Anisotropic Rabi model with a Kerr term: which of two sectors lies lower

A doublet (σz = ±1, σ₊ = σ₋† = |↑⟩⟨↓|) couples to an untruncated oscillator a. In units of a's quantum,
H = a†a + 1.5σz + 0.05a†²a² + 0.2(aσ₊ + a†σ₋) + 0.4(a†σ₊ + aσ₋).
E₁ is the lowest energy among the states that H connects to |0,↓⟩ (no quanta), and E₂ the same for |0,↑⟩. Enclose E₂ − E₁.

Bounds, which may include a small safety margin, are rounded outwards (lower ones down, upper ones up), and pivots are rounded down. Gaps come from the printed numbers.

First sector. aσ₊ annihilates |0,↓⟩, and a†σ₊ and a†σ₋ alternately generate |0,↓⟩, |1,↑⟩, |2,↓⟩, |3,↑⟩, |4,↓⟩, …. In this chain d(n) = ⟨n|H|n⟩ and β(n) = ⟨n−1|H|n⟩², counting sites from 0.
|2j,↓⟩: d(2j) = 2j − 1.5 + 0.05(2j)(2j−1) = 0.2j² + 1.9j − 1.5, β(2j) = 0.04(2j).
|2j+1,↑⟩: d(2j+1) = (2j+1) + 1.5 + 0.05(2j+1)(2j) = 0.2j² + 2.1j + 2.5, β(2j+1) = 0.16(2j+1).
Thus d = −1.5, 2.5, 0.6, 4.8, 3.1, 7.5, 6, 10.6, … and β = 0, 0.16, 0.08, 0.48, 0.16, 0.8, 0.24, 1.12, ….

Second sector. aσ₋ annihilates |0,↑⟩, and a†σ₋ and a†σ₊ alternately generate |0,↑⟩, |1,↓⟩, |2,↑⟩, |3,↓⟩, |4,↑⟩, ….
|2j,↑⟩: d(2j) = 2j + 1.5 + 0.05(2j)(2j−1) = 0.2j² + 1.9j + 1.5, β(2j) = 0.16(2j).
|2j+1,↓⟩: d(2j+1) = (2j+1) − 1.5 + 0.05(2j+1)(2j) = 0.2j² + 2.1j − 0.5, β(2j+1) = 0.04(2j+1).
Thus d = 1.5, −0.5, 3.6, 1.8, 6.1, 4.5, 9, 7.6, … and β = 0, 0.04, 0.32, 0.12, 0.64, 0.2, 0.96, 0.28, ….

In the first sector, ψ = (10, −1) has Σψ² = 101 and Σdψ² = −150 + 2.5 = −147.5, and the links subtract 2(10√0.16) ≥ 8, so ⟨H⟩ ≤ (−147.5 − 8)/101 ≤ −1.539. For any weight q > 0, a link can lower the energy by at most qψ(n)² + (β/q)ψ(n−1)², by a completed square. So H ≥ diag R, with R(n) = d(n) − q(n) − β(n+1)/q(n+1) and q(0) = 0. In the second sector, q(2j) = 1.25(2j) and q(2j+1) = 0.64(2j+1) give
R(2j) = 0.2j² + 1.9j + 1.5 − 1.25(2j) − 0.0625 = 0.2j² − 0.6j + 1.4375,
R(2j+1) = 0.2j² + 2.1j − 0.5 − 0.64(2j+1) − 0.128 = 0.2j² + 0.82j − 1.268.
Beyond site 3, R(n) ≥ R(4) = 1.0375 ≥ x = −0.598, so there the pivots of H − x, eliminated inwards by p(n) = d(n) − x − β(n+1)/p(n+1), are at least q(n). From q(4) = 5, rounding down:
p(3): 2.398 − 0.64/5 → 2.27
p(2): 4.198 − 0.12/2.27 → 4.145
p(1): 0.098 − 0.32/4.145 → 0.02
p(0): 2.098 − 0.04/0.02 → 0.098
All are positive, so E₂ ≥ −0.598 > −1.539 ≥ E₁.

Conversely, for E₂, ψ = (5, −50, 7, −1) has Σψ² = 2575 and Σdψ² = 37.5 − 1250 + 176.4 + 1.8 = −1034.3, and the links subtract 2(250√0.04 + 350√0.32 + 7√0.12) ≥ 500.8, so ⟨H⟩ ≤ (−1034.3 − 500.8)/2575 ≤ −0.596. For E₁, q(2j) = 2j and q(2j+1) = 1.6(2j+1) give
R(2j) = 0.2j² + 1.9j − 1.5 − 2j − 0.1 = 0.2j² − 0.1j − 1.6,
R(2j+1) = 0.2j² + 2.1j + 2.5 − 1.6(2j+1) − 0.04 = 0.2j² − 1.1j + 0.86.
Beyond site 3, R(n) ≥ R(4) = −1 ≥ x = −1.541, and from q(4) = 4:
p(3): 6.341 − 0.16/4 → 6.301
p(2): 2.141 − 0.48/6.301 → 2.064
p(1): 4.041 − 0.08/2.064 → 4.002
p(0): 0.041 − 0.16/4.002 → 0.001
Hence 0.941 ≤ E₂ − E₁ ≤ −0.596 + 1.541 = 0.945.

With more digits, and the two gaps' sum relative to the splitting of about 0.944:
last site kept | E₁ | E₂ | both gaps/splitting | decided | time
1 | [−1.54001, −1.53960] | [−0.65, −0.51] | 0.15 | yes | 6 ms
2 | [−1.539993, −1.539974] | [−0.5965, −0.5953] | 0.0013 | yes | 6 ms
3 | [−1.539987762, −1.539987671] | [−0.596313, −0.596261] | 5.5e-5 | yes | 7 ms
So 0.943674 ≤ E₂ − E₁ ≤ 0.943727 from the last row, against 1 without the coupling. The last row's upper states have ⟨a†a⟩ ≈ 0.0103 and ⟨σz⟩ ≈ −0.980, against ⟨a†a⟩ ≈ 1.01 and ⟨σz⟩ ≈ −0.946 (uncertified).

With the couplings scaled by λ:
λ | E₂ − E₁
0.25 | [0.996, 0.997]
0.5 | [0.985, 0.986]
0.75 | [0.967, 0.968]
1 | [0.943, 0.944]
1.25 | [0.913, 0.914]
1.5 | [0.877, 0.878]
2 | [0.792, 0.793]